# Selected configuration interaction with a rigorous bound on everything left out: one C–H σ bond and one lone pair of the methyl anion with its C–H4 bond stretched to 1.30 Å

The methyl anion (CH₃⁻, SMILES [CH3-]), with its C–H4 bond stretched from 1.15 to 1.30 Å. We keep 4 electrons in 5 localized RHF/def2-SVP orbitals, and freeze the other 6. Filled in the mean field: 1 = σ(C–H4), 2 = sp(C). Empty: 3 = σ*(C–H4), 4 = outer sp(C), 5 = outer σ(C–H4). Outer orbitals lie beyond the valence shells. The exchange integrals (pq|pq) listed below are rounded up, to keep the repulsion positive.

H = Σ h_pq E_pq + ½ Σ (pq|rs) (E_pq E_rs − δ_qr E_ps), where E_pq = a†_p↑ a_q↑ + a†_p↓ a_q↓. It is defined by these rounded integrals, in millihartree, with h_pq = h_qp and (pq|rs) = (qp|rs) = (rs|pq). Any others are zero.
h11 = −1575, h22 = −1387, h33 = −1068, h44 = −609, h55 = −527, h12 = −131, h13 = −159, h14 = −24, h15 = 259, h23 = −64, h24 = 291, h25 = −13, h34 = 3, h35 = 111, h45 = −25
(11|11) = 590, (11|22) = 376, (11|33) = 558, (11|44) = 360, (11|55) = 488, (22|22) = 579, (22|33) = 440, (22|44) = 525, (22|55) = 330, (33|33) = 589, (33|44) = 421, (33|55) = 457, (44|44) = 508, (44|55) = 317, (55|55) = 430
(12|12) = 21, (13|13) = 146, (14|14) = 10, (15|15) = 101, (23|23) = 36, (24|24) = 125, (25|25) = 12, (34|34) = 20, (35|35) = 43, (45|45) = 11
(11|12) = 23, (11|13) = −25, (11|14) = 13, (11|15) = −150, (11|23) = 39, (11|24) = −71, (11|25) = −12, (11|34) = −2, (11|35) = 19, (11|45) = −4, (22|12) = 23, (22|13) = 103, (22|15) = −52, (22|23) = −1, (22|24) = −151, (22|25) = 23, (22|34) = −10, (22|35) = −9, (22|45) = 4, (33|12) = 19, (33|13) = 24, (33|14) = 8, (33|15) = −132, (33|23) = 27, (33|24) = −114, (33|25) = −10, (33|34) = 1, (33|35) = 6, (33|45) = −2, (44|12) = 23, (44|13) = 92, (44|15) = −50, (44|23) = 4, (44|24) = −143, (44|25) = 19, (44|34) = −10, (44|35) = −13, (44|45) = 6, (55|12) = 18, (55|13) = −29, (55|14) = 11, (55|15) = −115, (55|23) = 29, (55|24) = −47, (55|25) = −8, (55|34) = −3, (55|35) = 21, (55|45) = −2
(12|13) = 13, (12|14) = −1, (12|15) = −15, (12|23) = 22, (12|24) = −11, (12|25) = 3, (12|34) = −14, (12|35) = −9, (12|45) = 9, (13|14) = −2, (13|15) = 6, (13|23) = −5, (13|24) = −57, (13|25) = −1, (13|34) = −5, (13|35) = −44, (13|45) = 10, (14|15) = −6, (14|23) = −7, (14|24) = 3, (14|25) = 3, (14|34) = 7, (14|35) = 6, (14|45) = 2, (15|23) = −18, (15|24) = 28, (15|25) = 6, (15|34) = 8, (15|35) = −20, (15|45) = 3, (23|24) = −5, (23|34) = −16, (23|35) = −9, (23|45) = 8, (24|25) = −4, (24|34) = 1, (24|35) = 17, (24|45) = 5, (25|34) = 1, (25|35) = 2, (25|45) = 4, (34|35) = 2, (34|45) = −5, (35|45) = −4

Proved bounds are rounded outwards, and the gaps between them come from the printed numbers. Means, estimates and other approximate numbers below are rounded one at a time, so a list of them can miss its exact total in the last digit, and one that shows as zero may just be small.

Let E be the lowest energy of 4 electrons with total spin 0. Diagonalizing H among a few configurations gives an upper bound, and second-order perturbation theory estimates what the others add. The aim is to turn that estimate into a lower bound, without using any matrix element between two of the others. Write n1 = E_11, T12 = E_12 + E_21 and so on.

## A cheap bound that depends only on the occupations

Let δn = n − (2, 2, 0, 0, 0), and let X_pq be δn_p for p = q and T_pq for p < q. Let W = ½ Σ (pq|rs) X_pq X_rs, summed over p ≤ q and r ≤ s. Then H − W is a one-electron operator, which is h plus the mean field's Hartree potential, less its Hartree energy and the self-interaction ½ Σ (pr|rq) E_pq:
H − W = −3723 − 77 δn1 + 136.5 δn2 + 511 δn3 + 824 δn4 + 810.5 δn5 − 64 T12 − 7 T13 + 2 T14 + 7 T15 − 9 T23 + 0.5 T24 + 11 T25 − 11 T34 + 117 T35 − 23 T45
Completing the square on each T in W leaves a screened repulsion between the δn alone. Rounded, with its diagonal lowered until an exact Cholesky factorization shows that W − W′ is a sum of squares, it is
W′ = 155.5 δn1² + 158 δn2² + 165.5 δn3² + 146 δn4² + 135.5 δn5² + 313 δn1 δn2 + 311 δn1 δn3 + 286 δn1 δn4 + 280 δn1 δn5 + 311 δn2 δn3 + 290 δn2 δn4 + 286 δn2 δn5 + 287 δn3 δn4 + 275 δn3 δn5 + 265 δn4 δn5
Squaring a_p ± a_q and its adjoint shows that ±T_pq is at most n_p + n_q, at most 4 − n_p − n_q, and so at most 2. Bound each T in H − W by the first of these if the mean field puts fewer than two electrons in p and q, by the second if it puts more, and otherwise by 2. Then H ≥ M, where
M = −3796 − 13 δn1 + 200.5 δn2 + 383 δn3 + 790 δn4 + 670.5 δn5 + W′

From here on, write the occupations in a row, and measure energies from that of the mean-field determinant 22000, which is −3293. M is −503 there, so it is a poor bound by itself. But it is positive for most occupations, and only five of the 45 ways to occupy the orbitals with this spin have M ≤ 0:
22000: −503, 21100: −308, 21001: −25.5, 20200: −88, 12100: −97

## Completing the square on the coupling

Let P project on some chosen occupations, with all their spin couplings, and Q on the rest. Take an energy L below the M of all the rest, and let D = Q (M − L) Q and C = Q H P. Then
H − L = (D + C)† D⁻¹ (D + C) + Q (H − M) Q + [P (H − L) P − C† D⁻¹ C].
The first two terms are nonnegative, so E ≥ L whenever the small matrix in brackets is. That matrix is second-order perturbation theory, with M in its denominators in place of the true energies. In each round below, the matrix in brackets was checked to be positive in exact arithmetic, and the upper bound, which is the lowest eigenvalue of PHP rounded up, was checked too. We stop if the two bounds differ by less than 1 millihartree plus 12% of the upper bound's size. Start with P as the occupations just listed.

## Round 1

P has five states. The upper bound is −1.1, and the highest L that works is −105.8. The lowest eigenvector x of the matrix in brackets has its main weights of about 1.00 on 22000.
For the main occupations outside P, the table shows the length v of the part of Hx that has them, the mean energy H̄ of that part, and how much it lowers the energy of x in perturbation theory and in the bound. The table has up to ten of them, those for which its last column is largest.

| occupations | v | H̄ | M | v²/(H̄ − L) | v²/(M − L) |
| --- | --- | --- | --- | --- | --- |
| 20101 | 6.7 | 1483 | 163.5 | 0.0 | 0.2 |
| 20020 | 124.2 | 1443 | 732 | 10.0 | 18.4 |
| 20002 | 10.8 | 1859 | 467 | 0.1 | 0.2 |
| 12001 | 7.9 | 964 | 191.5 | 0.1 | 0.2 |
| 11200 | 11.5 | 995 | 120 | 0.1 | 0.6 |
| 11110 | 110.6 | 1554 | 509.5 | 7.4 | 19.9 |
| 11101 | 34.4 | 1401 | 377.5 | 0.8 | 2.4 |
| 11011 | 54.3 | 1788 | 801 | 1.6 | 3.3 |
| 02200 | 148.2 | 1239 | 329 | 16.3 | 50.5 |
| 02002 | 99.5 | 1770 | 908 | 5.3 | 9.8 |

Summed over everything outside P, with unrounded values, the energy of x is lowered by about 41.8 in perturbation theory and by 106.2 in the bound.
In the table, the difference is largest for 20020, 11110 and 02200, so move those into P.

## Round 2

P has nine states. The upper bound is −33.4, and the highest L that works is −55.3. The lowest eigenvector x of the matrix in brackets has its main weights of about 0.97 on 22000 and 0.02 on 02200.

| occupations | v | H̄ | M | v²/(H̄ − L) | v²/(M − L) |
| --- | --- | --- | --- | --- | --- |
| 21010 | 4.9 | 828 | 100.5 | 0.0 | 0.2 |
| 20101 | 12.6 | 1483 | 163.5 | 0.1 | 0.7 |
| 20002 | 8.7 | 1859 | 467 | 0.0 | 0.1 |
| 12001 | 13.8 | 964 | 191.5 | 0.2 | 0.8 |
| 11200 | 28.9 | 995 | 120 | 0.8 | 4.8 |
| 11101 | 37.9 | 1370 | 377.5 | 1.0 | 3.3 |
| 11011 | 57.2 | 1784 | 801 | 1.8 | 3.8 |
| 02002 | 93.6 | 1770 | 908 | 4.8 | 9.1 |
| 01210 | 14.5 | 2066 | 938.5 | 0.1 | 0.2 |
| 00220 | 34.1 | 2680 | 1576 | 0.4 | 0.7 |

Summed over everything outside P, with unrounded values, the energy of x is lowered by about 9.5 in perturbation theory and by 24.2 in the bound.
In the table, the difference is largest for 11200, 11101, 11011 and 02002, so move those into P.

## Round 3

P has 15 states. The upper bound is −41.0, and the highest L that works is −43.5. The lowest eigenvector x of the matrix in brackets has its main weights of about 0.97 on 22000.

Summed over everything outside P, with unrounded values, the energy of x is lowered by about 1.1 in perturbation theory and by 2.6 in the bound.
The two bounds are now close, so stop here.

## Result

So −3336.5 ≤ E ≤ −3334.0 is proved for this Hamiltonian. The window is 2.5 millihartree wide, against the 41 by which the upper bound lies below the mean-field determinant. Diagonalizing in floating point gives E ≈ −3335.1, which isn't part of the proof.